Contact wells on a network of wires

(a) A network has the vertices A, B, C, wires of lengths AB = 1, AC = 1 and BC = 1, and one infinite lead at A, one infinite lead at B and one infinite lead at C. A continuous ψ on it has the energy ∫ψ′² − Σgᵢψ(i)², with g = (1, 1, −1/2) at the vertices. Enclose the lowest energy E₀.
(b) As in (a), with g = (1, 3/2, −1/2).
(c) As in (a), with g = (1, 3, −1/2).

Bounds are rounded outwards (lower ones down, upper ones up). Gaps and percentages come from the rounded numbers as printed.

(a) At fixed values v on the wells, the least ∫(ψ′² + κ²ψ²) is κv·Mv. A stretch of length L adds coth κL to M's diagonal at both ends and −1/sinh κL between them, and a half-line adds 1. So E₀ ≥ −κ² exactly when κM − diag g ≥ 0, and as no off-diagonal entry is positive it is enough that κ(Mv)ᵢ ≥ gᵢvᵢ for one positive v. Rational e^κ makes M rational.

κ = ln 2 gives (coth, 1/sinh) = (5/3, 4/3) for L = 1. With v = (1, 1, 1),
  (5/3) ln 2 ≥ 1, as (Mv)₁ = 13/3 − 4/3 − 4/3 = 5/3
  (5/3) ln 2 ≥ 1, as (Mv)₂ = −4/3 + 13/3 − 4/3 = 5/3
  (5/3) ln 2 ≥ −1/2, as (Mv)₃ = −4/3 − 4/3 + 13/3 = 5/3
so E₀ ≥ −ln²2 > −0.481.

κ = ln(8/5) gives (coth, 1/sinh) = (89/39, 80/39) for L = 1. With v = (3, 3, 2),
  (251/39) ln(8/5) ≥ 3, as (Mv)₁ = 217/13 − 80/13 − 160/39 = 251/39
  (251/39) ln(8/5) ≥ 3, as (Mv)₂ = −80/13 + 217/13 − 160/39 = 251/39
  −(46/39) ln(8/5) ≥ −1, as (Mv)₃ = −80/13 − 80/13 + 434/39 = −46/39
so E₀ ≥ −ln²(8/5) > −0.221.

κ = ln(3/2) gives (coth, 1/sinh) = (13/5, 12/5) for L = 1. Then v = (2, 2, 1) has Mv = (26/5, 26/5, −17/5), and κv·Mv = (52/5 + 52/5 − 17/5) ln(3/2) < 4 + 4 − 1/2 = Σgv². So E₀ ≤ −ln²(3/2) < −0.164.

So −0.221 ≤ E₀ ≤ −0.164, a gap of 29% of |E₀|. Numerically (uncertified) E₀ ≈ −0.1986. On the same scale the lower bounds −0.481 and −0.221 miss it by 142% and 11%, and the upper by 17%.

(b) κ = ln(5/2) gives (coth, 1/sinh) = (29/21, 20/21) for L = 1. With v = (1, 1, 1),
  (13/7) ln(5/2) ≥ 1, as (Mv)₁ = 79/21 − 20/21 − 20/21 = 13/7
  (13/7) ln(5/2) ≥ 3/2, as (Mv)₂ = −20/21 + 79/21 − 20/21 = 13/7
  (13/7) ln(5/2) ≥ −1/2, as (Mv)₃ = −20/21 − 20/21 + 79/21 = 13/7
so E₀ ≥ −ln²(5/2) > −0.840.

κ = ln(9/5) gives (coth, 1/sinh) = (53/28, 45/28) for L = 1. With v = (9, 11, 6),
  (63/4) ln(9/5) ≥ 9, as (Mv)₁ = 603/14 − 495/28 − 135/14 = 63/4
  (799/28) ln(9/5) ≥ 33/2, as (Mv)₂ = −405/28 + 737/14 − 135/14 = 799/28
  −(24/7) ln(9/5) ≥ −3, as (Mv)₃ = −405/28 − 495/28 + 201/7 = −24/7
so E₀ ≥ −ln²(9/5) > −0.346.

κ = ln(7/4) gives (coth, 1/sinh) = (65/33, 56/33) for L = 1. Then v = (3, 4, 2) has Mv = (51/11, 124/11, −2), and κv·Mv = (153/11 + 496/11 − 4) ln(7/4) < 9 + 24 − 2 = Σgv². So E₀ ≤ −ln²(7/4) < −0.313.

So −0.346 ≤ E₀ ≤ −0.313, a gap of 10% of |E₀|. Numerically (uncertified) E₀ ≈ −0.3195. On the same scale the lower bounds −0.840 and −0.346 miss it by 163% and 8.3%, and the upper by 2.0%.

(c) κ = ln 4 gives (coth, 1/sinh) = (17/15, 8/15) for L = 1. With v = (1, 1, 1),
  (11/5) ln 4 ≥ 1, as (Mv)₁ = 49/15 − 8/15 − 8/15 = 11/5
  (11/5) ln 4 ≥ 3, as (Mv)₂ = −8/15 + 49/15 − 8/15 = 11/5
  (11/5) ln 4 ≥ −1/2, as (Mv)₃ = −8/15 − 8/15 + 49/15 = 11/5
so E₀ ≥ −ln²4 > −1.922.

κ = ln(11/4) gives (coth, 1/sinh) = (137/105, 88/105) for L = 1. With v = (7, 16, 5),
  (23/3) ln(11/4) ≥ 7, as (Mv)₁ = 379/15 − 1408/105 − 88/21 = 23/3
  (5008/105) ln(11/4) ≥ 48, as (Mv)₂ = −88/15 + 6064/105 − 88/21 = 5008/105
  −(43/35) ln(11/4) ≥ −5/2, as (Mv)₃ = −88/15 − 1408/105 + 379/21 = −43/35
so E₀ ≥ −ln²(11/4) > −1.024.

κ = ln(8/3) gives (coth, 1/sinh) = (73/55, 48/55) for L = 1. Then v = (1, 3, 1) has Mv = (9/55, 507/55, 9/55), and κv·Mv = (9/55 + 1521/55 + 9/55) ln(8/3) < 1 + 27 − 1/2 = Σgv². So E₀ ≤ −ln²(8/3) < −0.962.

So −1.024 ≤ E₀ ≤ −0.962, a gap of 6.3% of |E₀|. Numerically (uncertified) E₀ ≈ −0.9871. On the same scale the lower bounds −1.922 and −1.024 miss it by 95% and 3.7%, and the upper by 2.5%.